Error bounds on the spin population of H in triplet BH₂⁻

BH₂⁻ lies in the yz plane, with z pointing from B along the bisector of its two equal bonds. It has B–H = 1.23 Å and ∠HBH = 127°. Ĥ is the Coulomb Hamiltonian of 6 electrons (2 more are frozen) in 6 orbitals: 2a₁² 1b₂² 3a₁¹ 1b₁¹ of Hartree–Fock (ROHF) in aug-cc-pVDZ, and the 2 virtual combinations closest to the STO-3G space. Its rounded integrals define a finite-basis problem, not the continuum one. Energies are in mEh, with totals counted from E(ROHF) = −25.736 Eh. The spin-averaged Fock levels are 2a₁ −412 (52% on H), 1b₂ −259 (58% on H), 3a₁ 120 (96% on B), 1b₁ 147, 4a₁ 815 (56% on B) and 2b₂ 932 (58% on B). Percentages are uncertified weights of orbitals on sets of like atoms and, below, of vectors in excitations i → a of the ROHF determinant (only the largest are listed).

ψ is the lowest of 51 ³B₁ states (in C₂v), and A is the spin population of H, n↑ − n↓ on that atom for the largest S_z, averaged over the 2 such atoms. Operators are projected on these states. Atomic orbitals are the valence STO-3G functions, projected on the active orbitals and Löwdin-orthogonalized. Enclose ⟨A⟩ in ψ from the means E, a and standard deviations σ, Δ of Ĥ, A in trial states φ: Ritz vectors in the Hartree–Fock determinant's Krylov spaces. A sharp floor under the second level may be used. Bounds are rounded outwards. Widths are taken from the printed bounds; other table entries, intermediate steps and diagnostics use unrounded values.

As an exception, ratios quoted in the text come from the printed numbers. Bounds on sin θ and the margin after ± are rounded up, and the worst-case cos θ down.

The one-electron matrix of n↑ has the rounded eigenvalues 0 (×4), 0.5 (×2). Filling the unrounded ones from either end with 4 up spins and 2 down spins gives A₋ = −1 ≤ A ≤ A₊ = 1. The determinant's Δ² = 0.357² is 48% 1b₂ → 2b₂, 45% 2a₁ → 4a₁ and 4.1% 2a₁ → 3a₁, and its σ² = 203² is 31% 2a₁ 1b₂ → 4a₁ 2b₂, 20% 1b₂² → 2b₂² and 19% 2a₁² → 4a₁². The second ³B₁ level (92% 2a₁ → 3a₁), rounded down, is β = 370. A verified Cholesky factorization of Ĥ − β plus a rank-one term proves that only ψ lies below it (this step needs the whole matrix, and is not timed below).

Write ψ = φ cos θ + χ sin θ, with χ ⊥ φ. Any admixture of levels above β adds to the spread of φ's energy, so (Temple, Eckart) tan θ ≤ σ/(β − E), which for Krylov 2 is 44.19/(370 + 26.4): at worst, sin θ = 0.111 and cos θ = 0.9938. If B ⪰ 0 has mean b in φ, Cauchy–Schwarz gives ⟨B⟩ ≥ ⟨ψ|B|φ⟩²/b ≥ (b cos θ − Δ sin θ)²/b for a positive bracket (Weinhold). Here a = 0.009 and Δ = 0.3833. For B = A + 1 the bracket is 1.009×0.9938 − 0.3833×0.111 = 0.960, so ⟨A⟩ ≥ −1 + 0.960²/1.009 ≈ −0.09. For B = 1 − A the bracket is 0.991×0.9938 − 0.3833×0.111 = 0.942, so ⟨A⟩ ≤ 1 − 0.942²/0.991 ≈ 0.11. Without Δ, the bound a ± (A₊ − A₋) sin θ = 0.009 ± 0.222 is 2.2 times as wide.

The same steps for each trial state, with the milliseconds taken to find it, give:
φ | dimension | ms | E | σ | a | Δ | sin θ ≤ | lower | upper
ROHF | 1 | <0.1 | 0.0 | 203 | 0.020 | 0.357 | 0.481 | −0.49 | 0.52
Krylov 2 | 2 | 0.2 | −26.4 | 44.2 | 0.009 | 0.383 | 0.111 | −0.09 | 0.11
Krylov 4 | 4 | 0.2 | −27.7 | 9.74 | −0.005 | 0.381 | 0.0245 | −0.025 | 0.014
Krylov 6 | 6 | 0.3 | −27.8 | 1.79 | −0.0109 | 0.378 | 0.00450 | −0.0144 | −0.0074
Krylov 8 | 8 | 0.4 | −27.8 | 0.374 | −0.0116 | 0.378 | 0.000940 | −0.0123 | −0.0108
Krylov 12 | 12 | 0.5 | −27.8 | 0.0200 | −0.011576 | 0.378 | 5.03×10⁻⁵ | −0.011615 | −0.011538

The ROHF value, 0.0203395, is first excluded by Krylov 4, and Krylov 12 proves that correlation in this space lowers ⟨A⟩ by 0.031877 to 0.031955. ⟨A⟩ is negative, as Krylov 6 is the first to prove, which no single ROHF determinant can reproduce. The width at Krylov 12 is 0.24% of 0.0319, the distance from ROHF's 0.0203 to the uncertified true −0.0116.

Diagonalization (uncertified) gives E₀ = −27.79 and ⟨A⟩ = −0.0115820, and locates the slack. For some of the trial states, the table compares the bound on sin θ that an exact E₀ would allow with the true value, and then shows what the error χ is made of and how much it changes ⟨A⟩:
φ | E − E₀ | Eckart's √((E − E₀)/(β − E₀)) | true sin θ | χ | unsigned cosine of χ and (A − a)φ | linear term, sin 2θ ⟨χ, Aφ⟩ | ⟨A⟩ − a
Krylov 2 | 1.4 | 0.060 | 0.038 | 60% singles | 0.72 | −0.021 | −0.021
Krylov 4 | 0.080 | 0.015 | 0.0099 | 81% singles | 0.84 | −0.0063 | −0.0063
Krylov 6 | 0.0029 | 0.0028 | 0.0020 | 78% singles | 0.45 | −0.00069 | −0.00069
Krylov 8 | 0.00013 | 0.00058 | 0.00042 | 82% singles | 0.094 | −3.0×10⁻⁵ | −3.0×10⁻⁵

At Krylov 4, the bound on sin θ is 2.5 times the truth: it allows for an error only 398 above E₀, while the root-mean-square excitation is 984.

With Krylov 12's sin θ ≤ 5.03×10⁻⁵, other observables are bounded too:
observable | range | ROHF | a | Δ | lower | upper
double occupancy of H, n↑n↓ in its atomic 1s orbital, averaged over the 2 such atoms | [0, 1] | 0.3122 | 0.265080 | 0.308 | 0.265049 | 0.265112
dipole moment μ_z, Σqz over all charges q, about the centre of nuclear charge (in D) | [−8, 11.8] | 1.2859 | 1.30985 | 2.90 | 1.30955 | 1.31015

Varying B–H, with new orbitals, Krylov 12 gives:
B–H | β − E | σ | sin θ ≤ | range | a | Δ | lower | upper
1.10 Å | 430 | 0.0172 | 4.01×10⁻⁵ | [−1, 1] | −0.016872 | 0.373 | −0.016903 | −0.016842
1.23 Å | 398 | 0.0200 | 5.03×10⁻⁵ | [−1, 1] | −0.011576 | 0.378 | −0.011615 | −0.011538
1.40 Å | 342 | 0.0247 | 7.23×10⁻⁵ | [−1, 1] | 0.00210 | 0.385 | 0.00204 | 0.00216
1.70 Å | 220 | 0.0593 | 0.000271 | [−1, 1] | 0.05715 | 0.398 | 0.05693 | 0.05737
2.00 Å | 145 | 0.127 | 0.000879 | [−1, 1] | 0.1594 | 0.399 | 0.1587 | 0.1602

So ⟨A⟩ rises at each step from 1.10 Å to 2.00 Å, and it has opposite signs at 1.23 Å and 1.40 Å.